Anticommutation bounds for the Γ model on a doubly bridged pair of triangles

With Pauli matrices X, Y, Z on 6 sites, H is the sum of
YᵢZⱼ + ZᵢYⱼ on i–j = 1–3, 2–5, 4–6
XᵢZⱼ + ZᵢXⱼ on i–j = 1–2, 3–4, 5–6
XᵢYⱼ + YᵢXⱼ on i–j = 2–3, 4–5
Bound its lowest eigenvalue E₀.

Bounds, including those on the stars' eigenvalues, are rounded outwards (lower ones down, upper ones up). Percentages come from the printed bounds.

The 16 terms alone give E₀ ≥ −16×1 = −16. If strings P anticommute in pairs, (Σ cP)² = Σ c². Split H into such groups, and add up their minima:
  Y₁Z₃ + Z₁X₂ + Y₂X₃ ≥ −√3
  Z₁Y₃ + Z₃X₄ ≥ −√2
  Y₂Z₅ + X₁Z₂ + X₂Y₃ ≥ −√3
  Z₂Y₅ + Z₅X₆ + Y₄X₅ ≥ −√3
  Y₄Z₆ + X₃Z₄ ≥ −√2
  Z₄Y₆ + X₅Z₆ + X₄Y₅ ≥ −√3
So E₀ ≥ −4×√3 − 2×√2 ≥ −9.757.

Halving some terms between two groups does better:
  Y₁Z₃ + X₃Z₄ + X₂Y₃ ≥ −√3
  Z₁Y₃ + X₁Z₂ + 0.5Y₂X₃ ≥ −1.5
  Y₂Z₅ + X₅Z₆ + 0.5X₄Y₅ ≥ −1.5
  Z₂Y₅ + Z₁X₂ + 0.5Y₂X₃ ≥ −1.5
  Y₄Z₆ + Z₅X₆ + 0.5X₄Y₅ ≥ −1.5
  Z₄Y₆ + Z₃X₄ + Y₄X₅ ≥ −√3
So E₀ ≥ −2×√3 − 4×1.5 ≥ −9.465.

Or split H into stars, each with half of each of one site's bonds. Their lowest eigenvalues are at least −1.367 for {1,6} and −1.708 for {2,3,4,5}, so E₀ ≥ −9.566.

From above, take a stabilizer state with X₁Z₂ = Z₁X₂ = X₃Z₄ = Z₃X₄ = X₅Z₆ = Z₅X₆ = −1. The other 10 terms average 0, as each anticommutes with one of these (Y₁Z₃ with X₁Z₂, Z₁Y₃ with X₁Z₂, Y₂Z₅ with X₁Z₂, Z₂Y₅ with Z₁X₂, Y₄Z₆ with X₃Z₄, Z₄Y₆ with Z₃X₄, X₂Y₃ with X₁Z₂, Y₂X₃ with X₁Z₂, …). So E₀ ≤ −6×1 = −6.

Diagonalization certifies −7.43849 ≤ E₀ ≤ −7.43848. Relative to that upper bound, the groups are 27% off, the stars 29% and the stabilizer state 19%. A moment bound minimizes ⟨H⟩ requiring only ⟨O†O⟩ ≥ 0, for O in the span of 1 and:
  the 18 single Paulis (42 moments after symmetry): E₀ ≥ −12.511, 68% off
  the 16 terms, knowing only which anticommute (Lovász): E₀ ≥ −9.437, 27% off
  the terms, with their true products (48 moments): E₀ ≥ −8.417, 13% off
  + all strings on a site or bond (322 moments, 0.1 s): E₀ ≥ −7.578, 1.9% off
  + products of touching terms (399 moments, 0.3 s): E₀ ≥ −7.43849, <0.001% off
  + products of any two terms (493 moments, 0.9 s): E₀ ≥ −7.43849, <0.001% off

Uncertified means of each type of term:
term | Lovász | last relaxation | a ground state
YZ | −0.640 | −0.582 | −0.582
ZY | −0.640 | −0.582 | −0.582
XZ | −0.640 | −0.582 | −0.582
ZX | −0.640 | −0.582 | −0.582
XY | −0.440 | −0.113 | −0.113
YX | −0.440 | −0.113 | −0.113